Weighted clusters for the spin-1 bilinear-biquadratic model on the Shastry–Sutherland lattice, J = (1, 1), b = 0.8

Spins 1 sit on the infinite Shastry–Sutherland lattice (a square lattice with orthogonal diagonal dimers, equivalent to the tiling 3².4.3.4). Its 2D cell has four sites (A1 to A4), and A2(−1,0) is A2 shifted by (−1,0) cells. Each cell's ten bonds form two symmetry classes:
class 1, J₁ = 1: A1–A2, A1–A2(−1,0), A1–A3, A1–A3(0,1), A2–A4, A2–A4(0,1), A3–A4, A3–A4(−1,0) (making a connected net)
class 2, J₂ = 1: A1–A4(−1,1), A2–A3 (making dimers)
H = Σ J [Sᵢ·Sⱼ + b (Sᵢ·Sⱼ)²] counts each bond once, with b = 0.8 and ħ = 1. Bound the ground-state energy per site, e.

Bounds are rounded outwards (lower ones down, upper ones up). Unless stated otherwise, gaps and percentages come from the printed numbers.

Let c₁, c₂ be the means of ⟨S·S⟩ over each class and q₁, q₂ those of ⟨(S·S)²⟩ over each class. Then e = 2c₁ + 0.5 c₂ + 1.6 q₁ + 0.4 q₂. One bond has S·S = −2, −1, 1 at total spin 0, 1, 2, with levels 1.2, −0.2, 1.8. Term by term, e ≥ −(5/2) × 0.2 = −0.5000.

Any state bounds e from above. These repeat a unit along the given cell vectors, perhaps with commuting or disjoint gates on top, so that interval arithmetic can evaluate them on the infinite lattice.
optimized unit | repeated by | e ≤
twelve unentangled spins | (1,0) (0,3) | 1.7667
two 10-site and one 4-site cluster | (2,0) (1,−3) | 1.3814
two 9-site and one 6-site cluster joined by seven 3-site gates | (2,0) (0,3) | 1.2753

For Anderson's cluster bound, spread one cell's total couplings, 8 for c₁, 2 for c₂, 6.4 for q₁ and 1.6 for q₂, over the matching terms in a cluster, to make an operator W. Averaged over its symmetry copies, ⟨W⟩ = 4e in the ground state, so e ≥ λ/4 for its lowest eigenvalue λ. The weights can be tuned, and other terms added with weights that cancel over equivalent places, since neither changes that average. These are six of 42 clusters tried with tuned weights, each the best trade-off of bound and simplicity in its size range, except V, picked as a weaker contrast:
I, a class-2 bond with two of its six neighbours: A1, A4(−1,1), A2(−1,0), A3(0,1)
II, a class-1 bond with three of its seven neighbours: A1, A2, A3, A4, A4(0,1)
III, A1 with its five neighbours and one further site: A1, A4(−1,1), A2, A3, A4, A2(−1,0), A3(0,1)
IV, a class-2 bond with its six neighbours: A1, A4(−1,1), A2(−1,0), A3(0,1), A2, A3, A2(−1,1), A3(−1,1)
V, a class-1 square with four of its eight neighbours: A1, A2, A4(0,1), A3(0,1), A3, A1(1,0), A2(0,1), A4(−1,1)
VI, a class-2 bond with its six neighbours and two further sites: A1, A4(−1,1), A2(−1,0), A3(0,1), A2, A3, A2(−1,1), A3(−1,1), A4, A1(−1,1)

The table has certified lower bounds on e, with the number of free weights in brackets. The gap is from a row's best bound to the best trial state's energy, relative to 1.3914, that state's depth below the infinite-temperature energy 8/3.
cluster | sites | bonds by class | equal weights | tuned weights | added pair terms | added four-site terms | gap | seconds
I | 4 | 4+1 | 0.4430 | none free | none free | none free | 60% | <0.1
II | 5 | 5+1 | 0.6294 | 0.6800 (8) | none free | 0.6800 (9) | 43% | 0.1
III | 7 | 8+2 | 0.5502 | 0.9012 (8) | 0.9037 (10) | 0.9069 (12) | 26% | 0.6
IV | 8 | 8+3 | 0.6419 | 0.9120 (4) | none free | none free | 26% | 0.5
V | 8 | 8+4 | 0.6657 | 0.7241 (2) | 0.7803 (4) | 0.7803 (5) | 36% | 0.4
VI | 10 | 12+3 | 0.5846 | 0.9401 (6) | 0.9655 (8) | not run | 22% | 8
On VI, tuned weights close 51% of the gap from 0.5846 and added pair terms 3.7%. The 7 sites of III beat the 8 of V by 0.1266.

Number the sites of VI from 1 to 10. Each row's terms share its weight evenly.
for | terms | equal weight | mean in a ground state of that W | tuned weight
c₁ | 1–3, 1–4, 2–3, 2–4 | 8/3 | −0.635 | 3.508
c₁ | 1–5, 1–6, 2–7, 2–8 | 8/3 | −0.247 | 3.959
c₁ | 5–9, 6–9, 7–10, 8–10 | 8/3 | −0.943 | 0.533
c₂ | 1–2 | 2/3 | −0.886 | 1.915
c₂ | 5–6, 7–8 | 4/3 | −1.000 | 0.085
q₁ | 1–3, 1–4, 2–3, 2–4 | 32/15 | 1.181 | 2.963
q₁ | 1–5, 1–6, 2–7, 2–8 | 32/15 | 1.300 | 2.994
q₁ | 5–9, 6–9, 7–10, 8–10 | 32/15 | 1.034 | 0.443
q₂ | 1–2 | 8/15 | 1.059 | 1.686
q₂ | 5–6, 7–8 | 16/15 | 1.000 | −0.086
Equal weights let c₁ be −0.943 on 5–9 but −0.247 on the equivalent 1–5. Tuning gives these two terms the weights 0.13 and 0.99, and both means become −0.572 in a mixture of the tuned W's lowest states. For total Sᶻ = 0, 1, 2, 3, 4, W's lowest levels are 3.7606, 3.7606, 3.7606, 3.7607, 3.7845, and no other sector goes below the least of them. With these rounded weights, interval Cholesky factorization proves W ≥ 3.7605, so e ≥ 0.9401.

That optimum still tells apart operators that the lattice makes equivalent. Added terms equalize the sets (a) and (b) in turn.
set | added terms | mean just before its turn | weight
(a) | S·S on 1–9, 2–10 | 0.386 | −0.477
(a) | S·S on 3–4 | 0.714 | 0.477
(b) | (S·S)² on 1–9, 2–10 | 1.304 | −0.317
(b) | (S·S)² on 3–4 | 1.560 | 0.317
The ten earlier weights are now 4.069, 3.673, 0.258, 1.995, 0.005, 2.844, 3.203, 0.353, 1.644, −0.044. With this rounding, W ≥ 3.8616, so e ≥ 0.9654, a gain of 0.0253. With unrounded weights, the two steps bring 48% and 52% of the gain. The table's 0.9655 comes from a separate certificate, with the weights tuned to seven decimals.

The best lower bound is the table's entry for VI with added pair terms, whose certificate isn't printed. So 0.9655 ≤ e ≤ 1.2753, which is 0.4914 to 0.8012 below the unentangled state's 1.7667. Diagonalizing 12 sites with periods (1,1) (1,−2) gives an uncertified 1.2477.
uncertified mean | optimum of cluster VI | best trial state | difference × coefficient in e
c₁ | −0.5652 | −0.4731 | 0.1842
c₂ | −0.6411 | −0.6809 | −0.0199
q₁ | 1.2220 | 1.3052 | 0.1331
q₂ | 1.1535 | 1.1840 | 0.0122
The last column adds up to 0.3096, which differs from cluster VI's gap of 0.3098 owing to rounding.

Retuning cluster IV, without added terms, at other values of b gives these bounds, beside its uncertified means:
b | e ≥ | c₁ | c₂ | q₁ | q₂
0.2 | −1.1148 | −0.98 | 0.02 | 1.80 | 1.09
0.4 | −0.3706 | −0.74 | −0.55 | 1.44 | 1.16
0.6 | 0.2922 | −0.64 | −0.66 | 1.29 | 1.19
1 | 1.5043 | −0.53 | −0.62 | 1.16 | 1.13
1.2 | 2.0491 | −0.44 | −0.56 | 1.06 | 1.08
1.6 | 3.0941 | −0.39 | −0.50 | 1.03 | 1.04
Used as a trial state at another b, the original ground state has energy e + (2q₁ + 0.5 q₂)(b − 0.8), which can't be below that row's bound. Since e ≤ 1.2753, b = 0.2 gives 2q₁ + 0.5 q₂ ≤ (−1.1148 − 1.2753)/(−0.6) ≤ 3.984.